Free energy of the three-state Potts model with couplings of both signs on the edge-decorated triangular lattice with two types of bond

The infinite edge-decorated triangular lattice has sites A, B, C and D in each cell (x,y). With a bare letter meaning cell 0, the bonds of type 1 are the translates of A–B, B–C(1,−1) and B–D; those of type 2 are the translates of A–B(−1,0), B–C and B–D(0,−1). Each site has one of the colours a, b, c, and δᵢⱼ is 1 for equal colours and 0 otherwise. The Boltzmann weight has a factor 4^δᵢⱼ for each bond of type 1 and (3/4)^δᵢⱼ for each bond of type 2. Z sums these weights on a box of N sites with free boundaries. Bound p = lim (ln Z)/N, which is −βf per site.

Bounds are rounded outwards (lower ones down, upper ones up), and the gaps between them come from the printed numbers.

The best product state found is uniform. By Gibbs–Bogoliubov, p is at least any state's entropy plus its mean log weight, here ln 3 + (1/4) ln 4 + (1/4) ln(3/4), so p ≥ 1.3732.

Order the sites by y, then x, then letter, and write the weight as a product of one factor W per site, which depends on that site and on a few earlier ones, its shield. Summing over the last site turns its W into a number R(shield), and so on backwards, so each site multiplies Z by between min R and max R. Moving a positive factor from some sites in one W to their translates in another leaves p unchanged, and can make R more even. Each site is numbered 0, and its shield 1, 2, … is the first k of its list, but always includes those before the semicolon, with which it interacts.
A: B(−1,0); C(1,−1), D(0,−1), C(2,−1), D(−1,0), D(1,−1), C(−1,0), C(3,−1)
B: A, C(1,−1), D(0,−1); C(2,−1), D(−1,0), D(1,−1), C(−1,0), C(3,−1)
C: B; D(−1,0), C(−1,0), D(−2,0), C(2,−1), C(−2,0), D(1,−1), D(−3,0)
D: B; C, C(2,−1), D(−1,0), D(1,−1), C(3,−1), C(−1,0), D(2,−1)
Shield states are listed up to permuting the colours.

With nothing moved, only the sites that interact with site 0 matter.
A: W = (3/4)^δ₀₁, and R = 3/4 + 2 = 11/4 always.
B: W = 4^(δ₀₁ + δ₀₂) · (3/4)^δ₀₃, so R(aaa) = 12 + 2 = 14, R(aab) = 16 + 3/4 + 1 = 71/4, R(aba) = R(abb) = 3 + 4 + 1 = 8, R(abc) = 2×4 + 3/4 = 35/4.
C: W = (3/4)^δ₀₁, and R = 3/4 + 2 = 11/4 always.
D: W = 4^δ₀₁, and R = 4 + 2 = 6 always.
Hence 11/4 × 8 × 11/4 × 6 ≤ e^(4p) ≤ 11/4 × 71/4 × 11/4 × 6, and 1.473 ≤ p ≤ 1.673.

At k = 2, move factors from 1,2 of B to 0,2 of A and 2,3 of B to 0,2 of C.
A: W = (3/4)^δ₀₁ · (37/19)^δ₀₂, so R(aa) = 111/76 + 2 = 263/76, R(ab) = 3/4 + 37/19 + 1 = 281/76.
B: W = 4^(δ₀₁ + δ₀₂) · (3/4)^δ₀₃ · (19/37)^δ₁₂ · (9/8)^δ₂₃, so R(aaa) = 513/74 + 2×171/296 = 1197/148, R(aab) = 304/37 + 57/148 + 19/37 = 1349/148, R(aba) = 3 + 4 + 1 = 8, R(abb) = 9/2 + 27/8 + 9/8 = 9, R(abc) = 2×4 + 3/4 = 35/4.
C: W = (3/4)^δ₀₁ · (8/9)^δ₀₂, so R(aa) = 2/3 + 2 = 8/3, R(ab) = 3/4 + 8/9 + 1 = 95/36.
D: W = 4^δ₀₁, and R = 4 + 2 = 6 always.
Hence 263/76 × 8 × 95/36 × 6 ≤ e^(4p) ≤ 281/76 × 1349/148 × 8/3 × 6, and 1.520 ≤ p ≤ 1.573.

At k = 3, move factors from 2,3 of A to 0,2 of C; 1,2 of B to 0,2 of A; 1,3 of B to 0,3 of A and 2,3 of B to 0,2 of C.
A: W = (3/4)^δ₀₁ · (64/63)^δ₂₃ · (105/53)^δ₀₂ · (26/29)^δ₀₃, so R(aaa) = 1.353 + 2×1.016 = 3.385, R(aab) = 1.4858 + 0.8966 + 1 ≈ 3.382, R(aba) = 0.6724 + 1.9811 + 1 ≈ 3.654, R(abb) = 0.762 + 1.804 + 1.016 = 3.582, R(abc) = 0.750 + 1.981 + 0.897 = 3.628.
B: W = 4^(δ₀₁ + δ₀₂) · (3/4)^δ₀₃ · (53/105)^δ₁₂ · (29/26)^(δ₁₃ + δ₂₃), so R(aaa) = 7.536 + 2×0.628 = 8.792, R(aab) = 8.076 + 0.379 + 0.505 = 8.960, R(aba) = R(abb) = 3.346 + 4.462 + 1.115 = 8.923, R(abc) = 2×4.000 + 0.750 = 8.750.
C: W = (3/4)^δ₀₁ · (63/64)^δ₀₂ · (26/29)^δ₀₂, so R(aaa) = R(aab) = 0.662 + 2 = 2.662, R(aba) = R(abb) = R(abc) = 0.750 + 0.883 + 1 = 2.633.
D: W = 4^δ₀₁, and R = 4 + 2 = 6 always.
Hence, rounding outwards, 3.382 × 8.750 × 2.632 × 6 ≤ e^(4p) ≤ 3.654 × 8.960 × 2.662 × 6, and 1.536 ≤ p ≤ 1.565.

At k = 4, move factors from 1,2 of A to 0,4 of B; 2,3 of A to 0,2 of C; 1,2 of B to 0,2 of A; 1,3 of B to 0,3 of A; 1,4 of B to 0,4 of A; 2,3 of B to 0,2 of C and 2,4 of B to 3,0 of C.
A: W = (3/4)^δ₀₁ · (46/43)^δ₁₂ · (37/36)^δ₂₃ · (105/53)^δ₀₂ · (26/29)^δ₀₃ · (40/41)^δ₀₄, so R(aaaa) = 3.628, R(aaab) = 3.637, R(aaba) = 3.580, R(aabb) = 3.595, R(aabc) = 3.592, R(abaa) = 0.656 + 1.981 + 1 = 3.637, R(abab) = 3.605, R(abac) = 3.629, R(abba) = 3.605, R(abbb) = 3.580, R(abbc) = 3.599, R(abca) = 3.609, R(abcb) = 0.7500 + 1.9328 + 0.8966 ≈ 3.579, R(abcc) = 3.606.
B: W = 4^(δ₀₁ + δ₀₂) · (3/4)^δ₀₃ · (43/46)^δ₀₄ · (53/105)^δ₁₂ · (29/26)^(δ₁₃ + δ₂₃) · (41/40)^(δ₁₄ + δ₂₄), so R(aaaa) = 8.720, R(aaab) = 8.751, R(aaba) = 8.860, R(aabb) = 8.076 + 0.354 + 0.505 = 8.935, R(aabc) = 8.927, R(abaa) = R(abbb) = 8.922, R(abab) = R(abba) = 8.848, R(abac) = R(abbc) = 8.850, R(abca) = R(abcb) = 8.701, R(abcc) = 2×4.000 + 0.701 = 8.701.
C: W = (3/4)^δ₀₁ · (36/37)^δ₀₂ · (26/29)^δ₀₂ · (40/41)^δ₀₃, so R(aaaa) = R(aaab) = 0.638 + 2 = 2.638, R(aaba) = R(aabb) = R(aabc) = 0.654 + 0.976 + 1 = 2.630, R(abaa) = R(abab) = R(abac) = 0.732 + 0.872 + 1 = 2.604, R(abba) = R(abbb) = R(abbc) = 0.750 + 0.851 + 1 = 2.601, R(abca) = R(abcb) = R(abcc) = 0.750 + 0.872 + 0.976 = 2.598.
D: W = 4^δ₀₁, and R = 4 + 2 = 6 always.
Hence, rounding outwards, 3.579 × 8.701 × 2.597 × 6 ≤ e^(4p) ≤ 3.638 × 8.935 × 2.639 × 6, and 1.546 ≤ p ≤ 1.561.

Next, arbitrary moved factors are optimized for each side separately, the lower one by a local search. The upper bound is then the Markov entropy decomposition, which replaces the entropy per site by that of a site given its shield. Gaps are relative to Δ = p − 1.3733, the gain over uniformly random states, which is 0.180 at the midpoint of the best bounds.
k | shield states | p ≥ | p ≤ | gap/Δ | time
1 | 8 | 1.473 | 1.673 | 111% | 0.07 s
2 | 11 | 1.525 | 1.570 | 25% | 0.07 s
3 | 20 | 1.540 | 1.562 | 12% | 0.05 s
4 | 56 | 1.5508 | 1.5566 | 3.2% | 0.1 s
5 | 164 | 1.5519 | 1.5552 | 1.8% | 0.1 s
6 | 488 | 1.5526 | 1.5540 | 0.78% | 0.2 s
7 | 1,460 | 1.55285 | 1.55350 | 0.36% | 1 s
8 | 4,376 | 1.55300 | 1.55321 | 0.12% | 9 s

The Bethe approximation, 1.55321, is not excluded by the bounds. At k = 6, the upper bound is 1.673 with nothing moved, no better with one-site factors, 1.5561 with pairs, 1.5542 with triples and 1.5540 with four-site factors, as with all factors.

The local distribution that attains the k = 8 upper bound has, uncertified, ⟨δᵢⱼ⟩ = 0.667 on type 1 and ⟨δᵢⱼ⟩ = 0.273 on type 2, against 0.333 and 0.333 in the product state. With the weight (3/4)^(δᵢⱼ) changed to w^(δᵢⱼ), w = 5/7 gives p ≤ 1.54340 and w = 63/80 gives p ≤ 1.56337. As p is convex in ln w, with slope (3/4)⟨δᵢⱼ⟩ on type 2, chords to p ≥ 1.55300 prove 0.262 ≤ ⟨δᵢⱼ⟩ ≤ 0.284, averaged over bonds of type 2.